The equation of state of the extended Hubbard model on a chain with triangles and five sites per cell

Spin-½ electrons move on an infinite one-dimensional lattice with sites A, B, C, D and E in each cell. Each cell's bonds, with the far end's cell offset in brackets, are of four types:
  α: A–B
  β: A–D, B–D
  γ: C–E
  δ: D–E, C–D(1)
Coordination numbers are 2 for A, B, C and E, and 4 for D.

  H = Σ_bonds [−t T_ij + V n_i n_j] + Σ_sites U d_i,

with T_ij = Σ_σ (c†_iσ c_jσ + h.c.), n_i = n_i↑ + n_i↓ and d_i = n_i↑ n_i↓. Here t = 1, V = 1 and U = 8. Let e(n) be the ground-state energy per site at n electrons per site. What do bounds on it prove about the chemical potential, the charge gap at n = 1 and phase separation?

Bounds are rounded outwards (lower ones down, upper ones up). Percentages come from the printed numbers.

Lower bounds come from Anderson's argument. In a symmetry-averaged state equivalent terms have equal means, so one cell of H − μ Σ n_i has the same mean as any cluster operator h with the same total coefficient for each type of term. That mean is at least the lowest level of h over all particle numbers, or the sum of these if several clusters share h. The equivalent sites are A ~ B and C ~ E. The coefficients are optimized on the sites A0 B0 D0 E0 (I) and C0 D0 E0 D1 (II), and then on C0 D0 E0 A1 B1 C1 D1 E1, there with T_ij and S_i·S_j allowed on further pairs (S_i the spin at i), in 9 s a point. Sites are named by position, so B1 is site B of cell 1. Upper bounds are from matrix-product states of bond dimension up to 56. The gap between the two is given relative to the energy that the upper bound gains over uncorrelated sites, filled at random so as to minimize just the on-site terms.

At n = 1, with sites numbered from 1 as listed, the coefficients on four sites, at μ = 5.59, round to
  h on I = −T_12 − 2(T_13 + T_23)/2 − 0.43 T_34 + 16(d_1 + d_2)/2 + 1.44 d_4 + 6.23 d_3 + n_1 n_2 + 2(n_1 n_3 + n_2 n_3)/2 + 1.47 n_3 n_4 − 11.18(n_1 + n_2)/2 − 1.34 n_4 − 5.37 n_3.
  h on II = −T_13 − 1.57(T_14 + T_23)/2 + 14.56(d_1 + d_3)/2 + 1.77(d_2 + d_4)/2 + n_1 n_3 + 0.53(n_1 n_4 + n_2 n_3)/2 − 9.84(n_1 + n_3)/2 − 0.22(n_2 + n_4)/2.
With 0, 1, 2, … electrons the lowest levels are about 0.00, −7.53, −12.93, −14.556, −14.554, −13.04, −9.13, −2.71, 5.77 on I; 0.00, −6.02, −9.74, −9.892, −9.939, −8.76, −7.48, −3.69, 2.33 on II. The proved minima give e ≥ [−14.5564 − 9.9387 + 5.59 × 5]/5 ≥ 0.6909. A separate certificate, not shown, has less rounded coefficients, and its own minima over all particle numbers give 0.6913.

The table's other lower bounds, including all those on 8 sites, come from separate certificates that are not shown. Unless stated otherwise, what follows uses the better lower bound in each row. Each certificate holds at every density, as a line of slope μ below e(n).
n | lower bound, 4 sites | lower bound, 8 sites | upper bound | uncorrelated sites | gap | the better bound's line
1/5 | −0.5114 | −0.4840 | −0.4799 | 0.0480 | 0.78% | −0.1116 − 1.862n
2/5 | −0.7560 | −0.6832 | −0.6660 | 0.1920 | 2.0% | −0.5788 − 0.261n
4/5 | −0.2406 | −0.1723 | −0.1677 | 0.7680 | 0.49% | −2.7011 + 3.161n
1 | 0.6913 | 0.8006 | 0.8129 | 1.2000 | 3.2% | −6.0264 + 6.827n
6/5 | 2.4022 | 2.5494 | 2.5705 | 3.3280 | 2.8% | −8.403 + 9.127n
8/5 | 6.8364 | 6.9013 | 6.9178 | 7.8720 | 1.7% | −12.0219 + 11.827n
9/5 | 9.4422 | 9.4436 | 9.4442 | 10.2880 | 0.071% | −18.7642 + 15.671n
Exactly, e(0) = 0 and e(2) = 12.8.

Since e is convex, its slopes on either side of n lie between those of any chords to a lower and a higher density. The best chords give:
  n = 1/5: μ ≥ (−0.4840 − 0)/0.2 ≥ −2.42 and μ ≤ (−0.6660 + 0.4840)/0.2 ≤ −0.91
  n = 2/5: μ ≥ (−0.6832 + 0.4799)/0.2 ≥ −1.02 and μ ≤ (−0.1677 + 0.6832)/0.4 ≤ 1.29
  n = 4/5: μ ≥ (−0.1723 + 0.6660)/0.4 ≥ 1.23 and μ ≤ (0.8129 + 0.1723)/0.2 ≤ 4.93
  n = 1: μ ≥ (0.8006 + 0.1677)/0.2 ≥ 4.84 and μ ≤ (2.5705 − 0.8006)/0.2 ≤ 8.85
  n = 6/5: μ ≥ (2.5494 − 0.8129)/0.2 ≥ 8.68 and μ ≤ (6.9178 − 2.5494)/0.4 ≤ 10.93
  n = 8/5: μ ≥ (6.9013 − 2.5705)/0.4 ≥ 10.82 and μ ≤ (9.4442 − 6.9013)/0.2 ≤ 12.72
  n = 9/5: μ ≥ (9.4436 − 6.9178)/0.2 ≥ 12.62 and μ ≤ (12.8 − 9.4436)/0.2 ≤ 16.79
The charge gap at n = 1, the jump of the slope, is at most 8.85 − 4.84 = 4.01. Chords cannot show that it is positive.

If two densities coexist, e is linear between them. That rules out these pairs, and any that enclose them:
  0 and 2/5: mixed with weights 1/2 and 1/2, they have energy at least −0.3416, but e(1/5) ≤ −0.4799;
  1/5 and 4/5: mixed with weights 2/3 and 1/3, they have energy at least −0.3801, but e(2/5) ≤ −0.6660;
  2/5 and 1: mixed with weights 1/3 and 2/3, they have energy at least 0.3060, but e(4/5) ≤ −0.1677;
  4/5 and 6/5: mixed with weights 1/2 and 1/2, they have energy at least 1.1885, but e(1) ≤ 0.8129;
  1 and 8/5: mixed with weights 2/3 and 1/3, they have energy at least 2.8341, but e(6/5) ≤ 2.5705;
  6/5 and 9/5: mixed with weights 1/3 and 2/3, they have energy at least 7.1455, but e(8/5) ≤ 6.9178;
  8/5 and 2: mixed with weights 1/2 and 1/2, they have energy at least 9.8506, but e(9/5) ≤ 9.4442.

At a given μ the density minimizes e − μn. A line a + sn and a trial value Φ of e − μn then require a + (s − μ)n ≤ Φ.
  At μ = 1.5 the state with n = 4/5 reaches −1.3677, so n ≥ (−1.3677 + 0.5788)/(−0.261 − 1.5) ≥ 0.44 and n ≤ (−1.3677 + 2.7011)/(3.161 − 1.5) ≤ 0.81.
  At μ = 5 the state with n = 1 reaches −4.1871, so n ≥ (−4.1871 + 2.7011)/(3.161 − 5) ≥ 0.80 and n ≤ (−4.1871 + 6.0264)/(6.827 − 5) ≤ 1.01.
  At μ = 8.5 the state with n = 1 reaches −7.6871, so n ≥ (−7.6871 + 6.0264)/(6.827 − 8.5) ≥ 0.99 and n ≤ (−7.6871 + 8.4030)/(9.127 − 8.5) ≤ 1.15.
  At μ = 12 the state with n = 8/5 reaches −12.2822, so n ≥ (−12.2822 + 12.0219)/(11.827 − 12) ≥ 1.50 and n ≤ (−12.2822 + 18.7642)/(15.671 − 12) ≤ 1.77.